Two qubits with XY exchange, and two modes with transverse and anisotropic coupling

With Pauli matrices X, Y, Z and untruncated oscillators a and b, in units of a's quantum,
H = −0.5(X₁X₂ + Y₁Y₂) + a†a + 0.5b†b + 0.6(X₁ + X₂)(a + a†) + [(0.5(X₁ − X₂) − 0.25i(Y₁ − Y₂))b† + h.c.].
Bound the ground energy E from below, by sums of squares and by constraints on the ground state's moments.

Bounds are rounded outwards (lower ones down, upper ones up). Gaps and percentages come from the printed numbers, unless stated otherwise.

H is real and commutes with Z₁Z₂(−1)^(a†a + b†b) and the relabelling (2 → 1, 1 → 2, b → −b). A Ritz state with up to 16 quanta gives E ≤ −2.047265, which is S ≈ 1.05 below the uncoupled level at −1.000. Dropping the squares A†A with A = 0.6(X₁ + X₂) + a and 0.5A†A with A = X₁ − X₂ − 0.5i(Y₁ − Y₂) + b leaves −1.97 − 0.5(Z₁ + Z₂) − 0.22X₁X₂ − 0.25Y₁Y₂, so E ≥ −2.9705, a gap of 0.88 S.

Any other squares A†A may be dropped too, if what remains acts on the qubits alone. Letting A combine a, a†, b, b† and qubit operators of the same symmetry gives −2.3036, closing 72% of that gap. Further terms in A, the best pair first, with the runners-up in brackets:
Y₁Y₂a and Y₁Y₂a†: −2.2569, 77% closed (in their place, the pair with Z₁Z₂a would reach about −2.2576 and that with Z₁Z₂b −2.2769).
Z₁Z₂b and Z₁Z₂b†: −2.2336, 80% closed (in their place, the pair with Y₁Y₂b would reach about −2.2509 and that with X₁X₂a −2.2527).
(Z₁b − Z₂b) and (Z₁b† − Z₂b†): −2.1320, 91% closed (in their place, the pair with (i(X₁Y₂b − Y₁X₂b)) would reach about −2.1320 and that with (Z₁b + Z₂b) −2.1462).
(Z₁b + Z₂b) and (Z₁b† + Z₂b†): −2.0953, 95% closed (in their place, the pair with Z₁Z₂a would reach about −2.1136 and that with (i(X₁Y₂b − Y₁X₂b)) −2.1141).
X₁X₂b and X₁X₂b†: −2.0896, 95% closed (in their place, the pair with Y₁Y₂b would reach about −2.0896 and that with (i(X₁Y₂b − Y₁X₂b)) −2.0907).

Pruned and rounded, such a certificate is H = R + Σ Qᵢⱼvᵢ†vⱼ, with Q positive semidefinite and given by its lower triangle:
v = (X₁ + X₂, i(Y₁Z₂ + Z₁Y₂), a, a†, Y₁Y₂a, Y₁Y₂a†),
Q = [0.186; −0.05, 0.186; 0.28, −0.02, 0.479; 0.02, −0.02, 0, 0.021; 0.02, −0.28, −0.021, 0, 0.479; 0.02, −0.02, 0, 0.021, 0, 0.021].
v = (X₁ − X₂, i(Y₁ − Y₂), X₁Z₂ − Z₁X₂, b, b†),
Q = [0.522; 0.018, 0.154; 0.018, 0.05, 0.017; 0.345, −0.144, −0.038, 0.387; 0.155, 0.106, 0.038, 0, 0.113].
Expanding reproduces H's terms with oscillators, here up to adjoints and relabelling:
X₁a: 0.28 + 0.02 + 0.28 + 0.02 = 0.6
X₁b: 0.345 + 0.155 = 0.5
iY₁b: 0.144 + 0.106 = 0.25
a†a: 0.479 + 0.021 + 0.479 + 0.021 = 1
b†b: 0.387 + 0.113 = 0.5
iY₁Z₂a: 0.02 − 0.02 + 0.02 − 0.02 = 0
X₁Z₂b: −0.038 + 0.038 = 0
Y₁Y₂a†a: −2·0.021 + 2·0.021 = 0
What remains is R = −2.285, so E ≥ −2.285. This short version closes 74% of the first gap.

Allowing every A that is linear in the oscillators is the same as minimizing ⟨H⟩ over moments of degree 2 with all ⟨A†A⟩ ≥ 0, and gives −2.0865. An eigenstate also has ⟨[H, O]⟩ = 0, which that optimum violates. Of the most violated cases, these four gain most, with shares from unrounded bounds:
[H, X₁a] = −0.6 − 0.6X₁X₂ − X₁a + iZ₁Y₂a + 0.5(Z₁ab − Z₁b†a) has the mean 0.093. Imposed alone, it closes 23% of what is left.
[H, X₁b] = −0.5 − 0.25Z₁ + 0.5X₁X₂ − 0.25iX₁Y₂ − 0.5X₁b + iZ₁Y₂b + 0.5(Z₁b² − Z₁b†b) has the mean 0.012. Imposed alone, it closes 2.2% of what is left.
[H, iY₁Z₂a] = 0.6(Y₁Y₂ − Z₁Z₂) + X₂a − iY₁Z₂a + 1.2(Y₁Y₂a² + Y₁Y₂a†a − Z₁Z₂a² − Z₁Z₂a†a) + 0.5i(Y₁X₂ab − Y₁X₂b†a) − Y₁Y₂ab − Y₁Y₂b†a − Z₁Z₂ab − Z₁Z₂b†a has the mean 0.093. Imposed alone, it closes under 1% of what is left.
[H, iY₁Z₂b] = −0.25Z₂ − 0.25iY₁X₂ − 0.5(Y₁Y₂ + Z₁Z₂) + X₂b − 0.5iY₁Z₂b + 1.2(Y₁Y₂ab + Y₁Y₂a†b − Z₁Z₂ab − Z₁Z₂a†b) + 0.5i(Y₁X₂b² − Y₁X₂b†b) − Y₁Y₂b² − Y₁Y₂b†b − Z₁Z₂b² − Z₁Z₂b†b has the mean −0.0078. Imposed alone, it closes under 1% of what is left.
A ground state has ⟨O†[H, O]⟩ ≥ 0 as well, since O cannot lower its energy. The cases that limit the fourth moments are
O = a²: ⟨1.2(X₁a†²a + X₂a†²a) + 2a†²a²⟩ ≤ 0.
O = ab: ⟨0.5(X₁a†b†a − X₂a†b†a) − 0.25i(Y₁a†b†a − Y₂a†b†a) + 0.6(X₁a†b†b + X₂a†b†b) + 1.5a†b†ab⟩ ≤ 0.
O = b²: ⟨X₁b†²b − X₂b†²b − 0.5i(Y₁b†²b − Y₂b†²b) + b†²b²⟩ ≤ 0.

In the table O runs over the products whose commutator fits the degree, and ⟨Oᵢ†[H, Oⱼ]⟩ is a positive matrix.
constraints | moments | lower bound | gap/S | time
degree 2: squares | 38 | −2.0865 | 0.037 | 10 ms
and [H, O] | 38 | −2.0651 | 0.017 | 10 ms
and O†[H, O] | 38 | −2.0651 | 0.017 | 30 ms
degree 4: squares alone | 157 | −2.0865 | 0.037 | 90 ms
and O†[H, O] for O = a², ab, b² | 157 | −2.0530 | 0.0055 | 70 ms
and [H, O] | 157 | −2.0497 | 0.0023 | 90 ms
and O†[H, O] | 157 | −2.047299 | 3.2e-5 | 0.5 s
Squares of degree 4 alone gain nothing, as their quartic terms cannot cancel. The solver's residuals are bounded with the ground state's ‖aᵏψ‖ ≤ 1.2ᵏ and ‖bᵏψ‖ ≤ 3ᵏ, which follow from taking those powers for O. Maximizing ⟨H⟩ under the last row's constraints gives E ≤ −2.012 with no trial state.

With ⟨H⟩ held below the Ritz bound, the sixth row encloses these moments of the equal mixture of ground states:
moment | first row's optimum (uncertified) | proved
⟨X₁X₂⟩ | 0.982 | [0.97, 0.99]
⟨Y₁Y₂⟩ | 0.321 | [0.25, 0.28]
⟨X₁a⟩ | −1.094 | [−1.08, −1.05]
⟨X₁b⟩ | −0.010 | [−0.02, 0.00]
⟨iY₁b⟩ | −0.042 | [−0.051, −0.045]
⟨a²⟩ | 1.312 | [1.26, 1.30]
⟨a†a⟩ | 1.244 | [1.18, 1.22]
⟨b†b⟩ | 0.015 | [0.00, 0.04]